⁴⁴Sc in Elliott's model with spin–orbit coupling and pairing: Casimir bounds

⁴⁴Sc is modelled as one proton and three neutrons in the pf shell, a finite basis of ten oscillator orbitals, outside ⁴⁰Ca. In MeV,
H = −0.01 Q·Q − 2 Σl·s − 0.2 P,
where Q = Σ √(16π/5) r²Y₂ is Elliott's quadrupole operator within the shell (oscillator length 1), Σl·s is the spin–orbit coupling, and P is isovector pairing, which has the eigenvalue 10 on one fully coherent L = S = 0 pair. Bound the ground-state energy E.

Bounds are rounded outwards (lower ones down, upper ones up). Gaps come from the printed numbers.

E is at least the sum of the terms' separate minima, which group theory bounds. Q·Q = 4C − 3L(L + 1) ≤ 4C, with the SU(3) Casimir C = λ² + μ² + λμ + 3λ + 3μ. The orbital symmetry is a Young diagram of 4 boxes, with at most four columns (for the four spin–isospin states), the first two holding at least 3. Its greatest C comes from giving its rows to orbitals (n_z, n_x, n_y) in an extreme order, with λ = Σ(n_z − n_x) and μ = Σ(n_x − n_y). For [3 1],
3·(3,0,0) + (2,1,0) = (11, 1, 0), so (λ, μ) = (10, 1) and C = 144.
The four diagrams are:
diagram | quanta | (λ, μ) | C | −0.04 C
[3 1] | (11, 1, 0) | (10, 1) | 144 | −5.76
[2 2] | 2·(3,0,0) + 2·(2,1,0) = (10, 2, 0) | (8, 2) | 114 | −4.56
[2 1 1] | 2·(3,0,0) + (2,1,0) + (2,0,1) = (10, 1, 1) | (9, 0) | 108 | −4.32
[1 1 1 1] | (3,0,0) + (2,1,0) + (2,0,1) + (1,2,0) = (8, 3, 1) | (5, 2) | 60 | −2.4

Next, l·s is 3/2 in f7/2, 1/2 in p3/2, −1 in p1/2 and −2 in f5/2. Filling in that order with protons and with neutrons, Σl·s ≤ [1·(3/2)] + [3·(3/2)] = 6. The SO(5) quasi-spin Casimir gives P = (4 − v)(42 − v)/8 + [t(t + 1) − T(T + 1)]/2, when v nucleons of isospin t are unpaired. For T ≥ 1, its greatest values are 18 at (v, t, T) = (0, 0, 2), 10 at (2, 1, 1), 9 at (2, 0, 1), 8 at (2, 1, 2) and 0 at (4, 1, 1). Together, E ≥ −5.76 − 2·6 − 0.2·18 = −21.36 MeV.

The density-matrix conditions DQG (⟨O†O⟩ ≥ 0 for O quadratic in the nucleon operators) and T1, T2 (⟨O†O + OO†⟩ ≥ 0 for cubic O), averaged over isospin with ⟨T²⟩ ≥ 2, treat the terms together. The caps Q·Q ≤ 576, Σl·s ≤ 6 and P ≤ 18 can be added to them. Gaps to the best upper bound are shares of the quadrupole energy's cap, 5.76 MeV, and the relaxations' means are uncertified.
method | bound | gap | ⟨Q·Q⟩ | ⟨Σl·s⟩ | ⟨P⟩ | time
separate minima | ≥ −21.36 | 99.8% | – | – | – | –
DQG | ≥ −17.37 | 31% | 406.56 | 5.32 | 13.32 | 0.3 s
DQG, caps | ≥ −17.37 | 31% | 406.56 | 5.32 | 13.32 | 0.3 s
DQG, T1, T2 | ≥ −17.06 | 25% | 381.88 | 5.43 | 11.89 | 38 s
DQG, T1, T2, caps | ≥ −17.06 | 25% | 381.88 | 5.43 | 11.89 | 33 s
Hartree–Fock | ≤ −14.32 | – | 250.76 | 5.76 | 1.49 | 1 s
diagonalization | ≤ −15.61 | – | 251.10 | 5.62 | 9.31 | 0.1 s

With T1 and T2, the caps add nothing to these digits. In the best trial state, the terms fall short of their caps by 0.01·(576 − 251.10) ≈ 3.25 MeV (Q·Q), 2·(6 − 5.62) ≈ 0.76 MeV (Σl·s) and 0.2·(18 − 9.31) ≈ 1.74 MeV (P). In all, −17.06 ≤ E ≤ −15.61 MeV, with the lower bound from the row for DQG, T1 and T2, whose own certificate isn't printed.